Raising a lower bound with cutting planes, one fixed square at a time: one N–N π bond and one lone pair of diazirine

Diazirine (CH₂N₂, SMILES C1N=N1, with its heavy atoms numbered from the left). Bond lengths in Å: N2–N3 1.22. We keep 4 electrons in 3 atom-centred combinations of RHF/cc-pVDZ orbitals, and freeze the other 18. They are 1 = sp(N3), 2 = p(N2), 3 = p(N3).

Let a_p and b_p remove an up and a down electron from orbital p, and E_pq = a_p†a_q + b_p†b_q. Then H = Σ h_pq E_pq + ½ Σ (pq|rs) (E_pq E_rs − δ_qr E_ps) is defined by these rounded integrals, with h_pq = h_qp and (pq|rs) = (qp|rs) = (rs|pq). Any others are set to zero. That can drop small repulsion integrals. With that and the rounding, this H is only a model of the active space. Energies are in millihartree.
h11 = −2378, h22 = −1567, h33 = −2131, h23 = −140
(11|11) = 778, (11|22) = 326, (11|33) = 654, (22|22) = 726, (22|33) = 385, (33|33) = 726
(12|12) = 3, (13|13) = 96, (23|23) = 8
(11|23) = −22, (22|23) = −12, (33|23) = −12
(12|13) = −11

E₀ is the lowest energy of this finite-basis H for 4 electrons with total spin 0. ⟨H⟩ is linear in the moments γ_pq = ⟨E_pq⟩ and Γ(pq|rs) = ⟨E_pq E_rs⟩ − δ_qr γ_ps, the spin-free one- and two-electron reduced density matrices (RDMs). As H is real, we can take the state to be real, with γ_pq = γ_qp and Γ(pq|rs) = Γ(rs|pq) = Γ(qp|sr). Minimizing ⟨H⟩ over all values of the moments that meet a chosen set of necessary conditions is a semidefinite program, and gives a lower bound (the variational 2-RDM method, or bootstrap).

Our operators are the excitations E_pq, the triplet excitations M_pq = √6 b_p†a_q, the singlet pairs S_pq = b_q a_p + b_p a_q, the triplet pairs T_pq = √6 a_q a_p, the hole pairs S† and T†, and c_p = √2 a_p and c†. The square roots only clear fractions. Averaging a state over all directions of its spin leaves γ and Γ unchanged, so we always do so, for trial states too. Then γ and Γ determine the averages of our operators' products. Normal ordering gives
⟨E_pq†E_rs⟩ = δ_pr γ_qs + Γ(qp|rs)
⟨M_pq†M_rs⟩ = 3δ_pr γ_qs − Γ(qp|rs) − 2Γ(qs|rp)
⟨S_pq†S_rs⟩ = Γ(pr|qs) + Γ(ps|qr)
For holes, add 2δ_pq w_rs + 2δ_rs w_pq − δ_ps w_rq − δ_rq w_ps to each Γ(pq|rs), where w = δ − γ.

The N-representability conditions that we impose are:
- Sum rules, two for the number of electrons and one for the total spin: R = Σ γ_pp − 4, R_pq = Σ_r Γ(pq|rr) − 3γ_pq and V_pq = Σ_r Γ(pr|rq) are zero.
- Box bounds: 0 ≤ γ_pp ≤ 2, 0 ≤ Γ(pp|qq) ≤ 4, and any other γ is within ±1 and Γ within ±2.
- ⟨A†A⟩ ≥ 0 for each single operator A above.
- The square O†O has ⟨O†O⟩ ≥ 0 for every real combination O of the operators in a chosen basis, so that their moment matrix ⟨A†B⟩ is positive semidefinite. It has a block for each type of operator, and the constant 1 counts as type E. Complete blocks give the P (S, T), Q (S†, T†) and G (E, M) conditions. With only two holes, Q alone would already be exact.

This H is small enough to diagonalize, so we do that first. To make a trial state, we take the main kets of the exact lowest state, and optimize and round their amplitudes. This trial state, which we don't normalize, gives an upper bound. In its kets, pq creates the singlet pair a_p†b_q† + a_q†b_p†, and pp creates a_p†b_p†.
ψ = 50|11 23⟩ + 32|11 22⟩ + 32|11 33⟩ − 3|22 33⟩
Its energy is U ≈ −5660.943, and its correlation energy, counted from the determinant of its most occupied natural orbitals, is 39. The orbitals hold 2.00, 1.00 and 1.00 electrons. By the gap we mean U minus the lower bound, and by a gain or loss a rise or fall of the lower bound. We also solve with complete blocks beforehand, and use that bound and E₀ to judge our progress and decide when to stop.

We start with the operators that come nearest to annihilating ψ, those whose ⟨A†A⟩ in ψ is under 0.7 times its average over all states with this number and spin:
Block E: E12, E13, E22, E33
Block M: M11, M12, M13, M23, M32
Block S: S22, S33
Block S†: S11†, S12†, S13†
Block T: T23
Block c†: c1†
The bound is then −6034.

Instead of enlarging the basis, we now add cutting planes: single conditions ⟨O†O⟩ ≥ 0, in which O has up to 3 terms with fixed coefficients. The most violated cut on a few operators is the lowest eigenvector of their moment matrix at the minimizer. We also try 1 − θ times that matrix plus θ times the trial state's, which favours an O that nearly annihilates ψ. The eigenvectors are scaled and rounded to integers.

If the square averages to −v at the minimizer and to s in ψ, then moving the minimizer a fraction v/(v + s) of the way to ψ satisfies the cut. So its gain has the ceiling gap × v/(v + s). At each step we search all the operators, in the basis or not, for small sets that give a violated cut, and shortlist up to ten by cheap estimates that use ψ. We make their cuts for θ = 0, 0.5, 0.8 and 0.95, and discard any that the minimizer satisfies. We try the rest by solving again, and keep the best. Those that we show or work through are picked afterwards: the winner, and a random sample that favours cuts from the same set. Choices are made before rounding, and ties or very near ties are broken arbitrarily. Gains, losses and computed bounds follow from the rounded gaps, so a very small gain or loss shows as zero. Moments, matrix entries, weights and other diagnostics are each rounded from unrounded values, so they can disagree in the last digits, or show as zero when small. Numbers are computed in floating point unless they are called proved. Proved bounds are rounded outwards, and the windows between them come from the printed numbers, as do percentages. By the minimizer we mean the optimal moments, taken near their analytic centre if they aren't unique.

The dual solution is a certificate: it writes ⟨H⟩ as the bound plus nonnegative terms, such as weighted squares. A term's slack is its value in ψ, so the slacks add up to the gap and show where the bound, or ψ, falls short. In a tight certificate, an operator's square can therefore have a large weight only if the operator nearly annihilates ψ. A certificate's split into squares isn't unique, so squares that we quote in different places can come from different splits.

Step 1. The gap is 373. We try 17 cuts, and show 5.
Slack in each block or other part of the certificate, leaving out any that rounds to zero: box bounds 280, single operators 63, E 8, M 14, S 8.
Terms with most slack, taking at most one from each block: 96(2 + Γ(13|13)) has 189; 22(2 − Γ(12|13)) has 43.
The minimizer has Γ(13|13) = −2 (−0.03 in ψ; coefficient 96 in ⟨H⟩, counting every term with this moment). For A = S11† and B = S33†,
⟨A†A⟩ = 4 − 4γ11 + 2Γ(11|11) = 0
⟨A†B⟩ = 2Γ(13|13) = −4, ⟨B†B⟩ = 4 − 4γ33 + 2Γ(33|33) = 0
In ψ, these entries are 0.01; −0.054, 0.58.
θ | O | ⟨O†O⟩ | in ψ | ceiling | gain
0 | A + B | −8.0 | 0.48 | 352 | 192
0.95 | 2A + B | −16 | 0.4 | 364 | 192
0 | E13 + E31 | −3.0 | 0.95 | 283 | 144
0.95 | 3 M12 − 3 M13 + M31 | −69 | 1.9 | 363 | 84
0 | M13 − M31 | −9.0 | 2.8 | 284 | 144
We keep the square of S11† + S33†. Since S11† puts an electron into the nearly full sp(N3), it nearly annihilates ψ, and its square averages to only 0.0051 there.

Step 2. The gap is 181.1. We try 18 cuts, and show 7.
Slack by part: box bounds 90, single operators 55, E 6, M 12, S 7, cuts 11.
Terms with most slack: 22(2 − Γ(12|13)) has 43; the square of S22† with weight 56 has 32; 218(1 − γ23) has 20.
The minimizer has Γ(12|13) = 2 (0.04 in ψ; coefficient −22 in ⟨H⟩). For A = E12 and B = E31,
⟨A†A⟩ = γ22 + Γ(12|21) = 0
⟨A†B⟩ = Γ(12|13) = 2, ⟨B†B⟩ = γ11 + Γ(13|31) = 1
In ψ, these entries are 0.003; 0.043, 1.00.
θ | O | ⟨O†O⟩ | in ψ | ceiling | gain
0 | A − B | −3.0 | 0.92 | 139 | 33.0
0.5 | 2A − B | −7.0 | 0.84 | 162 | 38.5
0.95 | 6A − B | −23 | 0.6 | 176 | 42.2
0.95 | 3 M12 − 3 M13 − M21 | −69 | 1.9 | 176 | 11.5
0 | M12 + M31 | −9.0 | 2.7 | 139 | 33.0
0.5 | 2 M13 + M21 | −21 | 2.5 | 162 | 38.5
0 | S11† − S23† | −6.0 | 1.3 | 149 | 33.0
We keep the square of 6 E12 − E31. Since E12 puts an electron into the nearly full sp(N3), it nearly annihilates ψ, and its square averages to only 0.0026 there.

Step 3. The gap is 138.9. We try 14 cuts, and show 6.
The minimizer has Γ(12|12) = −2 (−0.03 in ψ; coefficient 3 in ⟨H⟩). For A = S11† and B = S22†,
⟨A†A⟩ = 4 − 4γ11 + 2Γ(11|11) = 0
⟨A†B⟩ = 2Γ(12|12) = −4, ⟨B†B⟩ = 4 − 4γ22 + 2Γ(22|22) = 0
In ψ, these entries are 0.01; −0.054, 0.58.
θ | O | ⟨O†O⟩ | in ψ | ceiling | gain
0 | A + B | −8.0 | 0.48 | 131 | 6.0
0.95 | 2A + B | −16 | 0.4 | 136 | 6.0
0.8 | 2 E12 + E21 | −7.0 | 0.90 | 123 | 5.3
0.95 | 6 M12 − M21 | −69 | 2.3 | 134 | 5.8
0.95 | 20 M13 + M21 | −7.0 | 1.0 | 122 | 1.3
0 | 2 S22 + S11 | −12 | 6.1 | 92 | 4.5
We keep the square of S11† + S22†.

Step 4. The gap is 132.9. We try 16 cuts, and show 6.
Terms with most slack: the square of S22† with weight 69 has 40; 241(1 − γ23) has 22.
The minimizer has Γ(23|23) = 0 (0.29 in ψ; coefficient 8 in ⟨H⟩) and Γ(22|33) = 1 (0.71 in ψ). For A = M23, B = M32 and C = M33,
⟨A†A⟩ = 3γ33 − 2Γ(22|33) − Γ(23|32) = 0
⟨A†B⟩ = −3Γ(23|23) = 0, ⟨B†B⟩ = 3γ22 − 2Γ(22|33) − Γ(23|32) = 0
⟨A†C⟩ = −3Γ(23|33) = −1.5, ⟨B†C⟩ = 3γ23 − 3Γ(23|33) = 1.5, ⟨C†C⟩ = 3γ33 − 3Γ(33|33) = 3
In ψ, these entries are 0.87; −0.87, 0.87; −1.36, 1.36, 2.126.
θ | O | ⟨O†O⟩ | in ψ | ceiling | gain
0 | 3A − 3B + 2C | −24 | 7.2 | 102 | 63.9
0.5 | A − B + C | −3.0 | 0.17 | 126 | 94.0
0.8 | 5C + 4A − 4B | −45 | <0.1 | 133 | 110.2
0.95 | 20 M13 + M21 | −7.0 | 1.0 | 116 | 1.3
0.5 | M22 − M23 + M32 | −3.0 | 0.17 | 126 | 67.4
0 | 3 S22† + 3 S33† + 2 S23† | −16 | 4.8 | 102 | 71.1
We keep the square of 5 M33 + 4 M23 − 4 M32. The operator M32 − M33 takes an electron from the antibonding combination of p(N2) and p(N3), φ2 − φ3 (where φ_p is orbital p), which holds only 0.09 electrons. So its square averages to only 0.28 in ψ, against 0.87 for M32 alone.

Step 5. The gap is 22.65. We try 22 cuts, and show 8.
The minimizer has Γ(13|13) = −0.24 (−0.03 in ψ; coefficient 96 in ⟨H⟩). For A = S11† and B = S33†,
⟨A†A⟩ = 4 − 4γ11 + 2Γ(11|11) = 0
⟨A†B⟩ = 2Γ(13|13) = −0.471, ⟨B†B⟩ = 4 − 4γ33 + 2Γ(33|33) = 0.94
In ψ, these entries are 0.005; −0.054, 0.58.
θ | O | ⟨O†O⟩ | in ψ | ceiling | gain
0 | 2A + B | −0.94 | 0.38 | 16.1 | 10.69
0.5 | 3A + B | −1.9 | 0.30 | 19.6 | 14.01
0.8 | 4A + B | −2.8 | 0.23 | 20.9 | 15.63
0.95 | 7A + B | −5.7 | 0.07 | 22.4 | 17.67
0.5 | 12 E13 − E21 | −1.2 | 0.35 | 17.5 | 1.13
0 | 4 E13 + E31 | −0.80 | 0.82 | 11.2 | 2.22
0 | 4 M13 − M31 | −2.4 | 2.5 | 11.1 | 2.22
0 | 3 M23 + 2 M33 | −2.3 | 0.01 | 22.6 | 0.00
We keep the square of 7 S11† + S33†. To see why S11† and S33† go together, note that S11†|22 33⟩ = S33†|11 22⟩. These kets have amplitudes −3 and 32 in ψ, so they cancel in S11† + 0.094 S33†. Its square averages to less than 0.000001 in ψ, against 0.0051 for S11† alone.

Step 6. The gap is 4.98. We try 17 cuts, and show 8.
Terms with most slack: 7.5(2 − Γ(11|23)) has 1.4; 14(1 − γ23) has 1.3; the square of E12 − 0.17 E31 with weight 66 has 1.1.
The minimizer has γ33 = 0.991 (1.001 in ψ) and Γ(12|13) = 0.08 (0.04 in ψ; coefficient −22 in ⟨H⟩). For A = M13 and B = M21,
⟨A†A⟩ = 3γ33 − 2Γ(11|33) − Γ(13|31) = 0
⟨A†B⟩ = −3Γ(12|13) = −0.252, ⟨B†B⟩ = 3γ11 − 2Γ(11|22) − Γ(12|21) = 2.97
In ψ, these entries are 0.0077; −0.128, 3.00.
θ | O | ⟨O†O⟩ | in ψ | ceiling | gain
0 | 10A + B | −2.1 | 1.2 | 3.2 | 0.76
0.5 | 13A + B | −3.6 | 1.0 | 3.9 | 1.01
0.8 | 17A + B | −5.6 | 0.87 | 4.3 | 1.20
0.95 | 20A + B | −7.1 | 1.0 | 4.4 | 0.81
0 | 10 E13 − E21 | −0.69 | 0.40 | 3.2 | 0.76
0.8 | 5 S11† + S22† | −3.0 | 0.16 | 4.7 | 0.45
0.5 | 4 S11† + 3 S22† − 2 S33† | −7.4 | 0.23 | 4.8 | 0.47
0.5 | 11 S11† + S33† | −0.45 | 0.001 | 5.0 | 0.98
We keep the square of 17 M13 + M21.

Step 7. The gap is 3.78. We try 14 cuts, and show 7.
Slack by part: box bounds 2.69, single operators 0.07, cuts 0.87, M 0.08, S† 0.07.
The minimizer has γ23 = 1.00 (0.91 in ψ; coefficient −280 in ⟨H⟩) and Γ(12|13) = 0.21 (0.04 in ψ; coefficient −22 in ⟨H⟩). For A = M12, B = M13 and C = M21,
⟨A†A⟩ = 3γ22 − 2Γ(11|22) − Γ(12|21) = 0
⟨A†B⟩ = 3γ23 − 2Γ(11|23) − Γ(12|31) = −0.001, ⟨B†B⟩ = 3γ33 − 2Γ(11|33) − Γ(13|31) = 0.07
⟨A†C⟩ = −3Γ(12|12) = 0.55, ⟨B†C⟩ = −3Γ(12|13) = −0.64, ⟨C†C⟩ = 3γ11 − 2Γ(11|22) − Γ(12|21) = 2.89
In ψ, these entries are 0.0077; 0, 0.0077; 0.082, −0.128, 3.00.
θ | O | ⟨O†O⟩ | in ψ | ceiling | gain
0 | 3A − 3B − C | −3.6 | 1.9 | 2.47 | 0.16
0.5 | 4A − 3B − C | −4.7 | 1.8 | 2.73 | 0.27
0.8 | 7A − 6B − C | −10 | 1.0 | 3.4 | 0.44
0.95 | 11B − 10A + C | −14 | 0.2 | 3.7 | 0.52
0 | 4 S11† + 3 S22† − 2 S33† | −7.5 | 0.23 | 3.7 | 0.47
0.95 | 11 S11† + S33† | −0.45 | 0.001 | 3.8 | 0.43
0.5 | S22† − S33† | −0.044 | 0 | 3.8 | 0.01
We keep the square of 11 M13 − 10 M12 + M21.

Step 8. The gap is 3.26. We try 20 cuts, and show 6.
Terms with most slack: 8.8(2 − Γ(11|23)) has 1.6; 10(1 − γ23) has 0.9.
For A = S11† and B = S33†,
⟨A†A⟩ = 4 − 4γ11 + 2Γ(11|11) = 0
⟨A†B⟩ = 2Γ(13|13) = −0.056, ⟨B†B⟩ = 4 − 4γ33 + 2Γ(33|33) = 0.78
In ψ, these entries are 0.0051; −0.0544, 0.5804.
θ | O | ⟨O†O⟩ | in ψ | ceiling | gain
0 | 12A + B | −0.56 | 0.009 | 3.2 | 0.38
0.5 | 11A + B | −0.45 | 0.001 | 3.3 | 0.41
0.5 | 24 E13 − E21 | −0.41 | 0.43 | 1.59 | 0.02
0.95 | 14 M23 + 9 M33 | −6.7 | <0.01 | 3.3 | 0.00
0.95 | 11 S11† + S22† | −0.016 | 0.0006 | 3.1 | 0.00
0.5 | 17 S11† − S23† | −0.75 | 0.001 | 3.3 | 0.21
We keep the square of 11 S11† + S33†.

Step 9. The gap is 2.850. We try 20 cuts, and show 7.
The minimizer has Γ(12|31) = −1 (−0.91 in ψ; coefficient −22 in ⟨H⟩) and Γ(12|13) = 0.072 (0.043 in ψ; coefficient −22 in ⟨H⟩). For A = E13, B = E21 and C = E31,
⟨A†A⟩ = γ33 + Γ(13|31) = 0.0051
⟨A†B⟩ = Γ(12|13) = 0.0725, ⟨B†B⟩ = γ11 + Γ(12|21) = 0.992
⟨A†C⟩ = Γ(13|13) = −0.0458, ⟨B†C⟩ = Γ(12|31) = −1, ⟨C†C⟩ = γ11 + Γ(13|31) = 1.003
In ψ, these entries are 0.00255; 0.0425, 0.9987; −0.0272, −0.907, 0.999.
θ | O | ⟨O†O⟩ | in ψ | ceiling | gain
0 | 11A − 9B − 8C | −5.1 | 11 | 0.90 | 0.484
0.5 | 15A − 4B − 3C | −2.5 | 1.1 | 1.98 | 0.394
0.8 | 21A − 3B − 2C | −2.1 | 0.15 | 2.66 | 0.311
0.95 | 26A − 3B − 2C | −2.2 | 0.02 | 2.82 | 0.259
0 | E12 − E21 − E31 | −0.093 | 0.16 | 1.05 | 0.412
0.8 | 22 M12 + 4 M31 + 3 M21 | −18 | 1.6 | 2.62 | 0.341
0 | T12 − T13 | −0.015 | 0.55 | 0.076 | 0.067
We keep the square of 11 E13 − 9 E21 − 8 E31. The operator E31 + E21 puts an electron into the bonding combination of p(N3) and p(N2), φ3 + φ2, which already holds 1.91 electrons. So its square averages to only 0.18 in ψ, against 1.0 for E31 alone.

Step 10. The gap is 2.366. We try 13 cuts, and show 7.
Slack by part: box bounds 1.17, cuts 1.19, M 0.01.
Terms with most slack: the square of E13 − 0.82 E21 − 0.73 E31 with weight 11 has 1.0; 3.2(2 − Γ(11|23)) has 0.6; 6.3(1 − γ23) has 0.6.
The minimizer has Γ(13|13) = −0.046 (−0.027 in ψ; coefficient 96 in ⟨H⟩). For A = S11† and B = S33†,
⟨A†A⟩ = 4 − 4γ11 + 2Γ(11|11) = 0.010145
⟨A†B⟩ = 2Γ(13|13) = −0.091307, ⟨B†B⟩ = 4 − 4γ33 + 2Γ(33|33) = 0.7812
In ψ, these entries are 0.0051013; −0.054414, 0.58042.
θ | O | ⟨O†O⟩ | in ψ | ceiling | gain
0 | 9A + B | −0.041 | 0.014 | 1.76 | 0.055
0.8 | 10A + B | −0.030 | 0.0023 | 2.20 | 0.074
0.95 | 21A + 2B | −0.071 | 0.0006 | 2.35 | 0.043
0.95 | E21 + E31 | −0.0051 | 0.18 | 0.065 | 0.032
0.5 | 4 M23 + 3 M33 | −1.2 | 0.41 | 1.76 | 0.000
0.95 | T12 − T13 | −0.015 | 0.55 | 0.063 | 0.032
0.8 | c2† + c3† | −0.0051 | 0.18 | 0.065 | 0.032
We keep the square of 10 S11† + S33†.

Step 11. The gap is 2.292. We try 12 cuts, and show 4.
The minimizer has Γ(11|23) = 2 (1.81 in ψ; coefficient −44 in ⟨H⟩). For A = S12 and B = S13,
⟨A†A⟩ = Γ(11|22) + Γ(12|21) = 1.0023
⟨A†B⟩ = Γ(11|23) + Γ(12|31) = 1, ⟨B†B⟩ = Γ(11|33) + Γ(13|31) = 0.9942
In ψ, these entries are 0.999; 0.907, 0.999.
θ | O | ⟨O†O⟩ | in ψ | ceiling | gain
0 | A − B | −0.0035 | 0.18 | 0.044 | 0.022
0.5 | 7 M23 + 5 M33 | −3.0 | 0.57 | 1.93 | 0.000
0.95 | 21 S11† + 2 S22† | −1.6 | <0.01 | 2.29 | 0.029
0.5 | c2† + c3† | −0.0035 | 0.18 | 0.044 | 0.022
We keep the square of 21 S11† + 2 S22†. Note that S11†|22 33⟩ = S22†|11 33⟩. These kets have amplitudes −3 and 32 in ψ, so they cancel in S11† + 0.094 S22†. Its square averages to less than 0.000001 in ψ, against 0.0051 for S11† alone.

Step 12, showing only what we keep:
step | gap | θ | O | ⟨O†O⟩ | in ψ | ceiling | gain
12 | 2.263 | 0 | E21 + E31 | −0.0035 | 0.18 | 0.043 | 0.018

With 12 cuts, the bound is −5663.188 and the gap is 2.245. We stop here, because our limited search finds no candidate that gains much, though a wider one might. These are the cuts' weights in the final certificate, and what each is now worth:
step | gain when added | weight now | loss if removed now
1 | 192 | 0 | 0.000
2 | 42.2 | 0 | 0.000
3 | 6.0 | 0 | 0.000
4 | 110.2 | 2.9 | 129.0
5 | 17.67 | 0 | 0.000
6 | 1.20 | 0 | 0.000
7 | 0.52 | 0 | 0.000
8 | 0.41 | 0.66 | 0.052
9 | 0.484 | 0.11 | 0.491
10 | 0.074 | 2.2 | 0.065
11 | 0.029 | 0.018 | 0.025
12 | 0.018 | 5.1 | 0.018
Putting the cuts' terms into the basis instead (6 more operators), so that the solver can choose the coefficients, leaves a gap of 0.048.

For comparison, we can always take the most violated cut that we find, with θ = 0. To offset the factors √6, we divide the violations in blocks M, T and T† by 3 before comparing them. That gives these cuts and gaps: S11† + S22† + S33† → 361; 2 S11† − 2 S22† − S23† → 238.2; S11† + S23† + S33† → 154.5; S11† − S23† − S33† → 121.5; 3 S22 + 3 S33 − 2 S23 → 83.6; 3 S11† + 2 S33† → 64.8; 3 S33 − 2 S23 → 58.3; 2 S22† + S11† + S23† → 41.1; 3 S23† + 3 S33† + 2 S22† → 16.22; 3 S11† + 2 S33† + S23† → 7.79. After as many cuts, the search above had 2.292.

Completing every block, which gives all of P, Q and G, would leave a gap of 0.048. Adding the T1 and T2 conditions as well, ⟨O†O + OO†⟩ ≥ 0 for every cubic O, would leave 0.048.

For a proof in whole numbers, we take the conditions that we chose, and leave out operators or split blocks wherever that loses little. We then search for whole numbers near their sum-of-squares certificate for 1000⟨H⟩, by lattice reduction and simulated annealing, having found nothing good enough for 2⟨H⟩, 4⟨H⟩, 10⟨H⟩, 20⟨H⟩, 40⟨H⟩, 100⟨H⟩ or 400⟨H⟩. Each Gram matrix Z below is given by its lower triangle. It is positive semidefinite, since in Gaussian elimination every pivot is positive, and so Σ Z_AB ⟨A†B⟩ ≥ 0.

M23: 44947
M32: 44475 44031
Pivots: 44947, 23

S13†: 181001
S12†: −13846 80821
Pivots: 181001, 79762

Single squares, with |O|² = O†O: 111|11 E13 − 9 E21 − 8 E31|² + 2863|5 M33 + 4 M23 − 4 M32|² + 2888|10 S11† + S33†|² + 18|21 S11† + 2 S22†|²
Sum rules: −977856 R − 14005 R11 + 259184 R22 − 13708 R23 + 487004 R33 − 190471 V11 + 103659 V22 − 10292 V23 + 84935 V33
Subtract the averages of all these from 1000⟨H⟩. For example, these coefficients of 1000⟨H⟩ split as follows:
γ23: −280000 = −343560 (single squares) + 27692 (S†) + 41124 (sum rules) − 5256 (remainder)
Γ(11|23): −44000 = −27692 (S†) − 13708 (sum rules) − 2600 (remainder)
Γ(12|31): −22000 = 15984 (single squares) − 27692 (S†) − 10292 (sum rules)
Γ(13|31): 96000 = 20535 (single squares) + 181001 (S†) − 105536 (sum rules)
Γ(22|23): −24000 = −24000 (sum rules)
The remainder is −5633860 − 9480γ11 − 5256γ23 − 2600Γ(11|23) − 24Γ(12|12) − 22Γ(12|13) + 16Γ(13|13) + 13Γ(22|22) + 2Γ(23|23) + 10Γ(33|33), which by the box bounds is at least −5663404.
So E₀ ≥ −5663404/1000. The computed bound was −5663.188, so this shorter proof gives up 0.216.

With the trial state, we have proved −5663.404 ≤ E₀ ≤ −5660.943, a window of 2.461, or 6.3% of ψ's correlation energy. Our earlier diagonalization gave E₀ ≈ −5660.991, so the lower bound is off by 2.413 and the upper by 0.048.